Spin conditions in density-matrix bounds: H₂CNNO with C–N1 at 2.5 Å, (4e, 4o)

The model geometry is Cs, with these bond lengths in Å: C–N1 1.26; N1–N2 1.20; N2–O 1.21; each C–H 1.08. Angles: N2–N1–C 154°, O–N2–N1 134°, H1–C–N1 120°. Dihedrals: N2–N1–C–H1 −93°, O–N2–N1–C 180°. From there C–N1 is set to 2.5 Å, the pieces moving rigidly. H is the Coulomb Hamiltonian of 4 electrons in the 4 natural orbitals of a CASSCF/cc-pVDZ solution, averaged equally over ³A′ and ¹A′, with 13 inner orbitals (10 a′, 3 a″) kept full. This finite model is defined by its integrals in double precision, and its lower bounds say nothing about the continuum.

Orbitals (Cs labels; main atomic weights):
1 (a′): mixed; N1 2p 45%, O 2p 40%
2 (a′): C 2p
3 (a′): on C; C 2p 62%, C 2s 18%
4 (a′): π*(C–N, N–N, N–O); N1 2p 45%, O 2p 24%, N2 2p 16%

The determinant Φ with occupations |2110⟩ and unpaired spins up lies at −222.4496 hartree. E is H's lowest triplet eigenvalue, in millihartree (mEh) from there, and −E will be called the correlation energy. How much does each way of imposing the spin tighten the lower bound, and can the bounds order the triplet and the singlet of this H?

Energy bounds are rounded outwards (lower ones down, upper ones up). The gaps and percentages that follow come from the printed numbers, and are rounded up where marked ≤.

⟨H⟩ is linear in the one- and two-electron density matrices (the moments), so its minimum under conditions that every state obeys is a lower bound, here certified in interval arithmetic. The minimizing moments are called the optimum. With annihilators a, occupations n = a†a and their total N, ⟨B†B⟩ ≥ 0 for any linear combination B of monomials aa (D), a†a† (Q) or a†a (G). For aaa (T1) or a†aa (T2), the three-electron terms cancel in ⟨B†B + BB†⟩ ≥ 0. T2′ is ⟨B†B + CC†⟩ ≥ 0, where C is of type a†aa and B adds single annihilators to it.

Full CI (15 ³A′ functions) gives a state Ψ with the leading weights |2110⟩ 0.751, |0112⟩ 0.119, |1120⟩ 0.053, |2101⟩ 0.020, |1102⟩ 0.016, |1111⟩ 0.015 and occupations 1.655, 0.992, 1.022, 0.330. Ψ proves E ≤ −107.062 and is numerically exact, so a lower bound's gap to that is its own slack. The lowest singlet (¹A′, led by |1111⟩ 0.511, |2101⟩ 0.173) is at most −68.117 and the lowest quintet (⁵A′, led by |1111⟩ 1.00) is at most −63.2.

With only ⟨X(N − 4)⟩ = 0, for X = 1 or a†a, every spin is admitted. ⟨X(S_z − 1)⟩ = 0 admits every S ≥ 1. ⟨S²⟩ = 2 on spin-averaged moments admits mixtures, such as 2/3 singlet and 1/3 quintet (2/3×0 + 1/3×6 = 2). Those trial states give 2/3×(−68.117) + 1/3×(−63.2) ≈ −66.5, which is above E, so this mixture does no harm. One can also fix ⟨S²⟩ together with any S_z of the triplet. In the top component, S_z = 1, which is Ψ's and has 3 ↑ and 1 ↓ electrons, ⟨S₋S₊⟩ = 2 − 1×2 = 0, so ⟨XS₊⟩ = 0 as well.

Lower bounds on E, with gaps over the correlation energy:
imposed | moments | DQG | DQG+T1 | DQG+T1+T2′ | seconds | ⟨S²⟩ at DQG
no spin | 86 | −107.633 (0.53%) | −107.074 (0.011%) | −107.063 (≤ 0.00094%) | 0.03/0.04/0.1 | 1.73
S², averaged | 86 | −107.585 (0.49%) | −107.073 (0.010%) | −107.063 (≤ 0.00094%) | 0.03/0.04/0.1 | 2.00
S_z = 1 alone | 198 | −107.063 (≤ 0.00094%) | −107.063 (≤ 0.00094%) | −107.063 (≤ 0.00094%) | 0.05/0.07/0.3 | 2.00
S², S_z = 0 | 198 | −107.515 (0.42%) | −107.063 (≤ 0.00094%) | −107.063 (≤ 0.00094%) | 0.07/0.09/0.3 | 2.00
S², S_z = 1, S₊ | 198 | −107.063 (≤ 0.00094%) | −107.063 (≤ 0.00094%) | −107.063 (≤ 0.00094%) | 0.06/0.08/0.3 | 2.00

The top component closes 99.8% of the averaged DQG gap. In a true triplet, the projection theorem gives that component's n↑, n↓ = n/2 ± 1/2 ⟨s·S⟩ for an orbital with occupation n and spin s. At the DQG optima (uncertified):
orbital | n↑, n↓ in Ψ | top component | averaged n | averaged ⟨s·S⟩ | implied n↑, n↓
1 | 0.870, 0.785 | 0.870, 0.785 | 1.660 | 0.033 | 0.847, 0.814
2 | 0.986, 0.007 | 0.986, 0.007 | 0.996 | 1.019 | 1.008, −0.012
3 | 0.953, 0.069 | 0.953, 0.069 | 1.014 | 0.874 | 0.944, 0.070
4 | 0.191, 0.139 | 0.191, 0.139 | 0.330 | 0.073 | 0.202, 0.129
No triplet has n₂↑ = 1.008 or n₂↓ = −0.012.

With averaged moments, the DQG optimum violates T1, for example on orbitals 1 [mixed], 2 [C 2p] and 4 [π*(C–N, N–N, N–O)]. Take B₁ = a₄↓a₂↑a₁↑ and B₂ = a₄↑a₂↓a₁↑ (braces are anticommutators).
rounded mean of | averaged Ψ | DQG
{B₁†, B₁} = n₁↑n₂↑n₄↓ + (1−n₁↑)(1−n₂↑)(1−n₄↓) = 1 − n₁↑ − n₂↑ − n₄↓ + n₁↑n₂↑ + n₁↑n₄↓ + n₂↑n₄↓ | 0.031 | 0.015
{B₂†, B₂} = n₁↑n₂↓n₄↑ + (1−n₁↑)(1−n₂↓)(1−n₄↑) | 0.022 | 0.007
{B₁†, B₂} = [n₁↑ + (1−n₁↑)]a†₂↑a†₄↓a₄↑a₂↓ = a†₂↑a†₄↓a₄↑a₂↓ | 0.005 | 0.025
In the last column the cross term's size exceeds the Cauchy–Schwarz limit √(0.015×0.007) = 0.010. For B = B₁ − B₂, ⟨B†B + BB†⟩ = 0.015 + 0.007 − 2×0.025 = −0.028, against 0.043 in the averaged Ψ.

With averaged moments, the DQG optimum violates T2, for example on orbitals 1 [mixed] and 3 [on C]. Take B₁ = a†₃↓a₃↑a₁↑ and B₂ = a†₁↓a₃↑a₁↑.
rounded mean of | averaged Ψ | DQG
{B₁†, B₁} = n₁↑n₃↑(1−n₃↓) + (1−n₁↑)(1−n₃↑)n₃↓ = n₃↓ + n₁↑n₃↑ − n₁↑n₃↓ − n₃↑n₃↓ | 0.446 | 0.434
{B₂†, B₂} = n₁↑(1−n₁↓)n₃↑ + (1−n₁↑)n₁↓(1−n₃↑) | 0.041 | 0.010
{B₁†, B₂} = −[n₁↑n₃↑ − (1−n₁↑)(1−n₃↑)]a†₁↓a₃↓ = (1 − n₁↑ − n₃↑)a†₁↓a₃↓ | 0.126 | 0.112
In the last column the cross term's size exceeds the Cauchy–Schwarz limit √(0.434×0.010) = 0.066. For B = B₁ − 3B₂, ⟨B†B + BB†⟩ = 0.434 + 9×0.010 − 6×0.112 = −0.148, against 0.059 in the averaged Ψ.

The singlet is bounded with averaged moments and ⟨S²⟩ = 0. With the top component's bounds and the two trial energies, that encloses its height above the triplet.
conditions | singlet ≥ | at least | at most
DQG | −69.765 | −69.765 − (−107.062) = 37.297 | −68.117 − (−107.063) = 38.946
DQG+T1 | −68.237 | −68.237 − (−107.062) = 38.825 | −68.117 − (−107.063) = 38.946
DQG+T1+T2′ | −68.177 | −68.177 − (−107.062) = 38.885 | −68.117 − (−107.063) = 38.946
DQG proves that the triplet is the lower of the two in these orbitals, and the last rung pins the splitting to a width of 0.061, or 0.16% of the trial energies' difference.